Nine strictly correlated electrons in a power-law dot

In the continuous plane, nine electrons have a density ρ ∝ (1 + r²/4)⁻⁴. Pairs at distance d repel with w = 1/d. V is the least mean repulsion of any plan, a joint distribution of the 9 positions with density ρ.

Bounds on V are rounded outwards (lower ones down, upper ones up), and percentages come from the printed numbers unless stated otherwise.

A first bound uses only ∫r²ρ = 9·2 = 18. As Σ_{i<j} d² = 9Σ|r_i|² − |Σr_i|², the mean d² of the 36 pairs is at most (1/4)·18 = 4.5, and since w is falling and convex in d², V is at least 36 times w at that d²: V ≥ 16.9.

Upper bounds. The mean number N(r) within r is 1, 2, … at r = 0.400, 0.591, 0.761, 0.930, 1.11, 1.33, 1.61, 2.08. Cut ρ into 1800 thin annuli of equal weight, deal them into 200 equally likely configurations, optimize each one's angles and rotate it at random. Placing electrons at N(r) = t, 1 + t, 2 + t, … for 0 < t < 1 gives V ≤ 24.5236, the zigzag t, 2 − t, 2 + t, 4 − t, 4 + t, … gives 24.4032, and annealing the deal gives 24.3744 (4 s).

Lower bounds. Suppose w ≥ g = u(r) + u(r′) + Σ_{l≤L} K_l(r, r′) cos lθ at all radii and mutual angles θ, where each kernel K_l is positive semidefinite. Summed over all pairs and self-pairs, its term is a sum of squared multipole moments, which average at least those of ρ (zero for l > 0). So V ≥ 8∫ρu + ½∬ρρK₀ − ½Σ∫ρK_l(r, r). A semidefinite program finds g in 18 radial splines, and interval arithmetic checks it everywhere, lowering it slightly where needed. Gaps to the best plan are relative to its repulsion:
L | unknowns | V ≥ | gap | time | g at r = r′ = 1
0 | 171 | 18.5134 | 24% | 5 s | 0.500
1 | 342 | 22.8308 | 6.3% | 7 s | 0.699 + 0.269 cos θ
2 | 513 | 24.0103 | 1.5% | 11 s | 0.810 + 0.423 cos θ + 0.114 cos 2θ
3 | 684 | 24.3183 | 0.23% | 12 s | 0.873 + 0.518 cos θ + 0.179 cos 2θ + 0.048 cos 3θ
4 | 855 | 24.3485 | 0.11% | 16 s | 0.898 + 0.554 cos θ + 0.208 cos 2θ + 0.068 cos 3θ + 0.013 cos 4θ
6 | 1197 | 24.3498 | 0.10% | 21 s | 0.897 + 0.554 cos θ + 0.208 cos 2θ + 0.068 cos 3θ + 0.013 cos 4θ
Terms of g under 0.0005 in size are left out.

So 24.3498 ≤ V ≤ 24.3744. What follows is uncertified. In the best plan, multipole fluctuations account for 2% of the unrounded gap (l = 0), 9% (l = 1), 9% (l = 2), 18% (l = 3) and 3% (l = 4). The rest is any other l, w − g on the plan's pairs, and discretization.

The bound's derivative approximates the Kantorovich potential v = δV/δρ; a trap −v would balance the repulsion. The last three columns are averages over the best plan, for an electron at r and for the count within r:
r | N(r) | ρ | v − v(3.2) | r² × outward force | distance to nearest neighbour | count's variance
0.17 | 0.19 | 2.1 | 6.28 | 0.04 | 0.76 | 0.15
0.31 | 0.62 | 2.0 | 6.05 | 0.21 | 0.75 | 0.24
0.49 | 1.44 | 1.7 | 5.59 | 0.70 | 0.76 | 0.29
0.65 | 2.34 | 1.4 | 5.09 | 1.41 | 0.79 | 0.43
0.79 | 3.17 | 1.2 | 4.61 | 2.18 | 0.79 | 0.16
0.94 | 4.05 | 0.97 | 4.09 | 3.04 | 0.84 | 0.40
1.1 | 4.93 | 0.75 | 3.56 | 3.94 | 0.93 | 0.27
1.3 | 5.87 | 0.52 | 2.95 | 4.86 | 1.0 | 0.11
1.5 | 6.64 | 0.36 | 2.41 | 5.58 | 1.1 | 0.36
1.8 | 7.48 | 0.20 | 1.74 | 6.39 | 1.3 | 0.27
2.4 | 8.38 | 0.061 | 0.784 | 7.24 | 1.8 | 0.24
3.2 | 8.80 | 0.013 | 0 | 7.68 | 2.5 | 0.16

How closely the rounded series for g follow w at r = r′ = 1 (rounded and not yet lowered, they can slightly exceed it):
θ | w | L = 1 | L = 2 | L = 4 | L = 6
15° | 3.831 | 0.959 | 1.317 | 1.668 | 1.667
30° | 1.932 | 0.932 | 1.233 | 1.475 | 1.474
45° | 1.307 | 0.889 | 1.109 | 1.229 | 1.228
60° | 1.000 | 0.834 | 0.965 | 0.997 | 0.996
75° | 0.821 | 0.769 | 0.821 | 0.820 | 0.819
90° | 0.707 | 0.699 | 0.696 | 0.703 | 0.702
105° | 0.630 | 0.629 | 0.602 | 0.629 | 0.628
120° | 0.577 | 0.565 | 0.542 | 0.579 | 0.578
150° | 0.518 | 0.466 | 0.501 | 0.516 | 0.515
180° | 0.500 | 0.430 | 0.501 | 0.497 | 0.496

Each program's dual is a relaxed pair distribution. In any plan 9 + 2⟨Σ_{i<j} cos lθ⟩ is a mean square, but these distributions need to keep it nonnegative only for l ≤ L:
l | L = 1 | L = 2 | L = 4 | L = 6 | plan
1 | 0.3 | 0.2 | 0.3 | 0.3 | 0.2
2 | −56 | 1.9 | 0.3 | 0.3 | 0.3
3 | 30 | −45 | 5 | 5 | 4
4 | 63 | 39 | 4 | 2.5 | 1.8
5 | −21 | 6 | 10 | 10 | 2.4
6 | −27 | 38 | 31 | 35 | 32

Some of the plan's configurations, as radii and angles from the outermost, with their repulsion before rounding:
2.7 at 0°, 2.0 at 171°, 1.6 at 89°, 1.1 at 269°, 0.90 at 332°, 0.80 at 208°, 0.72 at 43°, 0.65 at 130°, 0.12 at 287°: repulsion 24.2
3.5 at 0°, 1.7 at 160°, 1.5 at 85°, 1.2 at 265°, 1.0 at 330°, 0.79 at 206°, 0.73 at 35°, 0.54 at 124°, 0.21 at 291°: repulsion 24.0
2.1 at 0°, 2.0 at 140°, 1.4 at 250°, 1.3 at 70°, 0.95 at 311°, 0.94 at 190°, 0.57 at 20°, 0.56 at 119°, 0.28 at 251°: repulsion 24.7
3.0 at 0°, 1.6 at 133°, 1.4 at 243°, 1.2 at 64°, 1.1 at 308°, 0.86 at 186°, 0.65 at 9°, 0.43 at 109°, 0.33 at 262°: repulsion 24.4
2.6 at 0°, 1.6 at 126°, 1.5 at 238°, 1.2 at 60°, 1.1 at 302°, 0.90 at 181°, 0.62 at 2°, 0.40 at 108°, 0.38 at 254°: repulsion 24.6